Temple's bound as a function of the coupling for a linear rotor in an axial field

(a) A linear rotor has H = L² + V with V = gP and P = cos θ + 4 cos³θ, in units of its rotational constant. E₀ is its lowest energy with L_z = 1. Enclose E₀ by explicit functions of a small g ≥ 0.
(b) As in (a), with P = cos θ + 2 cos³θ.
(c) As in (a), with P = cos θ + cos³θ.

Bounds are rounded outwards (lower ones down, upper ones up). Percentage gaps come from the rounded numbers as printed.

(a) Writing ψ = f(θ) sin θ e^(iϕ) turns H into −∇² + V on f, where ∇²f = f″ + 3f′ cot θ, with weight sin³θ, and V gains the constant 2. Put c = cos θ ∈ [−1, 1].

At g = 0, φ = 1 has energy 2 and the next level is 6. As
  P + 5 = 4c³ + c + 5 = (c + 1)[4(c − 1/2)² + 4] ≥ 0
the next level stays at or above 6 − 5g. Averaging over the normalized measure, ⟨cⁿ⁺²⟩/⟨cⁿ⟩ = (n + 1)/(n + 5) and odd moments vanish, so ⟨c²⟩ = 1/5, ⟨c⁴⟩ = 3/35, ⟨c⁶⟩ = 1/21, ⟨c⁸⟩ = 1/33, ⟨c¹⁰⟩ = 3/143 and ⟨c¹²⟩ = 1/65. Then
  ⟨P⟩ = ⟨4c³ + c⟩ = 0
  ⟨P²⟩ = ⟨16c⁶ + 8c⁴ + c²⟩ = 16/21 + 24/35 + 1/5 = 173/105
so for g < 4/5, Temple's inequality puts E₀ between η = 2 and η − (173/105)g²/(4 − 5g).

The state f = (1 + gh)φ with h = −2c³/9 − 7c/12 has ⟨h⟩ = 0 and cancels the first order, leaving (H − η)f = g²Rφ with R = Ph = −8c⁶/9 − 23c⁴/9 − 7c²/12. Here
  ⟨h²⟩ = ⟨4c⁶/81 + 7c⁴/27 + 49c²/144⟩ = 4/1701 + 1/45 + 49/720 = 2521/27216
  ⟨R⟩ = ⟨−8c⁶/9 − 23c⁴/9 − 7c²/12⟩ = −8/189 − 23/105 − 7/60 = −1429/3780
  ⟨hR⟩ = ⟨16c⁹/81 + 88c⁷/81 + 175c⁵/108 + 49c³/144⟩ = 0
  ⟨R²⟩ = ⟨64c¹²/81 + 368c¹⁰/81 + 613c⁸/81 + 161c⁶/54 + 49c⁴/144⟩ = 64/5265 + 368/3861 + 613/2673 + 23/162 + 7/240 = 1412033/2779920
So the squared norm is N = 1 + 2521g²/27216, and the form of H − η is q = −1429g²/3780. With Δ = 4 − 5g, Temple's inequality reads (Δq − g⁴⟨R²⟩)/(ΔN − q) ≤ E₀ − η ≤ q/N while ΔN > q, that is
  (−1429g²/945 + 1429g³/756 − 1412033g⁴/2779920)/(4 − 5g + 1819g²/2430 − 12605g³/27216) ≤ E₀ − η ≤ (−1429g²/3780)/(1 + 2521g²/27216)
Both sides start with the second-order term −1429g²/3780.

At three couplings, the last bounds on E₀ and their gap as a share of the second-order term are
g | lower | upper | numerical (uncertified) | size of that term | gap
1/13 | 1.9977607 | 1.9977643 | 1.9977631 | 0.00224 | 0.16%
1/5 | 1.984740 | 1.984935 | 1.984879 | 0.0151 | 1.3%
1/3 | 1.95653 | 1.95843 | 1.95800 | 0.0420 | 4.5%

(b) At g = 0, φ = 1 has energy 2 and the next level is 6. As
  P + 3 = 2c³ + c + 3 = (c + 1)[2(c − 1/2)² + 5/2] ≥ 0
the next level stays at or above 6 − 3g. Averaging over the normalized measure, ⟨cⁿ⁺²⟩/⟨cⁿ⟩ = (n + 1)/(n + 5) and odd moments vanish, so ⟨c²⟩ = 1/5, ⟨c⁴⟩ = 3/35, ⟨c⁶⟩ = 1/21, ⟨c⁸⟩ = 1/33, ⟨c¹⁰⟩ = 3/143 and ⟨c¹²⟩ = 1/65. Then
  ⟨P⟩ = ⟨2c³ + c⟩ = 0
  ⟨P²⟩ = ⟨4c⁶ + 4c⁴ + c²⟩ = 4/21 + 12/35 + 1/5 = 11/15
so for g < 4/3, Temple's inequality puts E₀ between η = 2 and η − (11/15)g²/(4 − 3g).

The state f = (1 + gh)φ with h = −c³/9 − 5c/12 has ⟨h⟩ = 0 and cancels the first order, leaving (H − η)f = g²Rφ with R = Ph = −2c⁶/9 − 17c⁴/18 − 5c²/12. Here
  ⟨h²⟩ = ⟨c⁶/81 + 5c⁴/54 + 25c²/144⟩ = 1/1701 + 1/126 + 5/144 = 1177/27216
  ⟨R⟩ = ⟨−2c⁶/9 − 17c⁴/18 − 5c²/12⟩ = −2/189 − 17/210 − 1/12 = −661/3780
  ⟨hR⟩ = ⟨2c⁹/81 + 16c⁷/81 + 95c⁵/216 + 25c³/144⟩ = 0
  ⟨R²⟩ = ⟨4c¹²/81 + 34c¹⁰/81 + 349c⁸/324 + 85c⁶/108 + 25c⁴/144⟩ = 4/5265 + 34/3861 + 349/10692 + 85/2268 + 5/336 = 1840199/19459440
So the squared norm is N = 1 + 1177g²/27216, and the form of H − η is q = −661g²/3780. With Δ = 4 − 3g, Temple's inequality reads (Δq − g⁴⟨R²⟩)/(ΔN − q) ≤ E₀ − η ≤ q/N while ΔN > q, that is
  (−661g²/945 + 661g³/1260 − 1840199g⁴/19459440)/(4 − 3g + 5917g²/17010 − 1177g³/9072) ≤ E₀ − η ≤ (−661g²/3780)/(1 + 1177g²/27216)
Both sides start with the second-order term −661g²/3780.

At three couplings, the last bounds on E₀ and their gap as a share of the second-order term are
g | lower | upper | numerical (uncertified) | size of that term | gap
1/8 | 1.9972652 | 1.9972696 | 1.9972680 | 0.00273 | 0.16%
1/3 | 1.980402 | 1.980664 | 1.980588 | 0.0194 | 1.4%
2/3 | 1.9177 | 1.9238 | 1.9226 | 0.0777 | 7.9%

(c) At g = 0, φ = 1 has energy 2 and the next level is 6. As
  P + 2 = c³ + c + 2 = (c + 1)[(c − 1/2)² + 7/4] ≥ 0
the next level stays at or above 6 − 2g. Averaging over the normalized measure, ⟨cⁿ⁺²⟩/⟨cⁿ⟩ = (n + 1)/(n + 5) and odd moments vanish, so ⟨c²⟩ = 1/5, ⟨c⁴⟩ = 3/35, ⟨c⁶⟩ = 1/21, ⟨c⁸⟩ = 1/33, ⟨c¹⁰⟩ = 3/143 and ⟨c¹²⟩ = 1/65. Then
  ⟨P⟩ = ⟨c³ + c⟩ = 0
  ⟨P²⟩ = ⟨c⁶ + 2c⁴ + c²⟩ = 1/21 + 6/35 + 1/5 = 44/105
so for g < 2, Temple's inequality puts E₀ between η = 2 and η − (44/105)g²/(4 − 2g).

The state f = (1 + gh)φ with h = −c³/18 − c/3 has ⟨h⟩ = 0 and cancels the first order, leaving (H − η)f = g²Rφ with R = Ph = −c⁶/18 − 7c⁴/18 − c²/3. Here
  ⟨h²⟩ = ⟨c⁶/324 + c⁴/27 + c²/9⟩ = 1/6804 + 1/315 + 1/45 = 869/34020
  ⟨R⟩ = ⟨−c⁶/18 − 7c⁴/18 − c²/3⟩ = −1/378 − 1/30 − 1/15 = −97/945
  ⟨hR⟩ = ⟨c⁹/324 + 13c⁷/324 + 4c⁵/27 + c³/9⟩ = 0
  ⟨R²⟩ = ⟨c¹²/324 + 7c¹⁰/162 + 61c⁸/324 + 7c⁶/27 + c⁴/9⟩ = 1/21060 + 7/7722 + 61/10692 + 1/81 + 1/105 = 2669/93555
So the squared norm is N = 1 + 869g²/34020, and the form of H − η is q = −97g²/945. With Δ = 4 − 2g, Temple's inequality reads (Δq − g⁴⟨R²⟩)/(ΔN − q) ≤ E₀ − η ≤ q/N while ΔN > q, that is
  (−388g²/945 + 194g³/945 − 2669g⁴/93555)/(4 − 2g + 1742g²/8505 − 869g³/17010) ≤ E₀ − η ≤ (−97g²/945)/(1 + 869g²/34020)
Both sides start with the second-order term −97g²/945.

At three couplings, the last bounds on E₀ and their gap as a share of the second-order term are
g | lower | upper | numerical (uncertified) | size of that term | gap
1/5 | 1.9958903 | 1.9958984 | 1.9958956 | 0.00411 | 0.20%
1/2 | 1.97413 | 1.97451 | 1.97439 | 0.0257 | 1.5%
1 | 1.8914 | 1.9000 | 1.8982 | 0.103 | 8.3%